Stability against breakup of charges (+3, +3, −2, −2, −2) of masses (5, 5, 5, 1, 1) in a plane

Five point charges move in a continuous plane, with H = Σ pᵢ²/2mᵢ + Σᵢ<ⱼ qᵢqⱼ/rᵢⱼ and ħ = 1. Particles 1 to 5 have charges +3, +3, −2, −2, −2 and masses 5, 5, 5, 1, 1. E is the bottom of the spectrum, at zero total momentum, with identical particles symmetric in space. Labels such as 13 name groups of particles. Is there a bound state, and by how much?

All bounds are rounded outwards (lower ones down, upper ones up). Percentages come from the printed numbers and, except the first trial function's, are rounded down.

By the HVZ theorem the continuum starts at the lowest breakup into two fragments. A trial energy proves binding only against lower bounds on those. A fragment with no attraction counts as 0, and a pair with attraction −g/r and ν = 1/mᵢ + 1/mⱼ has −2g²/ν. Triples are bounded below by a verified local energy (Barta) or by their pairs, and quadruples by a splitting into triples. Upper bounds come from Gaussians or from their own breakups. Rounded outwards:
13, 23: g = 6, ν = 0.4, energy −180
14, 15, 24, 25: g = 6, ν = 1.2, energy −60
123: [−180.265, −180.000], not shown to be below its pair 13
124, 125: [−60.154, −60.000], not shown to be below its pair 14
134, 135, 234, 235: [−189.873, −189.066], at least 5.0% below its pair 13
145, 245: [−80.987, −80.543], at least 34% below its pair 14
1234, 1235: [−282.107, −245.787]
1245: [−150.774, −128.964]
1345, 2345: [−192.826, −189.066]

The breakups, up to symmetry, are:
fragments | their charges | energy
145 + 23 | −1, +1 | [−260.987, −260.543]
134 + 25 | −1, +1 | [−249.873, −249.066]
1234 + 5 | +2, −2 | [−282.107, −245.787]
1345 + 2 | −3, +3 | [−192.826, −189.066]
123 + 45 | +4, −4 | [−180.265, −180.000]
1245 + 3 | +2, −2 | [−150.774, −128.964]
124 + 35 | +4, −4 | [−60.154, −60.000]
345 + 12 | −6, +6 | 0
The threshold is in [−282.107, −260.543]. If the lowest breakup has oppositely charged fragments, their 1/r tail binds them. Here every breakup is of that type. So the system is bound whatever a trial function gives.

A first trial function is exp(−Σ aᵢⱼrᵢⱼ²), with a₁₃ = a₂₃ = 100, a₁₄ = a₁₅ = a₂₄ = a₂₅ = 16 and the rest zero. Its kinetic energy is Σaν ≈ (2 × 100 × 0.4 + 4 × 16 × 1.2) ≈ 156.8. Each ⟨1/r⟩ is √(2π/Ω), where Ω is the pair's resistance in a network of conductances aᵢⱼ: Ω₁₂ = 0.01515, Ω₁₃ = Ω₂₃ = 0.008788, Ω₁₄ = Ω₁₅ = Ω₂₄ = Ω₂₅ = 0.03504, Ω₃₄ = Ω₃₅ = 0.03625, Ω₄₅ = 0.06250. The potential energy is 9 × 20.36 − 12 × 26.74 − 24 × 13.39 + 8 × 13.17 + 4 × 10.03 ≈ −313.5. The total, about −156.7, is 44% short of −282.107.

Sums of such Gaussians, symmetrized and with every aᵢⱼ locally optimized as a random search adds terms, under a growing cap on their widths, give in ball arithmetic the upper bounds U. Margins are relative, and rounded down.
Gaussians | U | margin below −282.107 | below −260.543 (no proof) | seconds
1 | −215.5 | −23.7% | −17.3% | 0.03
4 | −268.2 | −4.93% | 2.93% | 0.2
12 | −283.5 | 0.493% | 8.81% | 0.8
35 | −288.050 | 2.10% | 10.5% | 2.4
100 | −288.871 | 2.39% | 10.8% | 7.2
300 | −289.000 | 2.44% | 10.9% | 45

U first passes −282.107 with 12 Gaussians. The system is bound, by at least 6.89. A separate splitting of H into triples gives E ≥ −379.28, so the binding energy is at most 119.

In the last trial state (⟨1/r⟩ is rounded so as to raise the energy, and ⟨r⟩ is uncertified):
pairs | qᵢqⱼ | ⟨1/r⟩ | ⟨r⟩ | ⟨r⟩ of the pair alone
12 | +9 | 14.673 | 0.0974 | –
13, 23 | −6 | 38.942 | 0.0632 | 0.0333
14, 15, 24, 25 | −6 | 16.203 | 0.120 | 0.100
34, 35 | +4 | 13.406 | 0.127 | –
45 | +4 | 9.7259 | 0.166 | –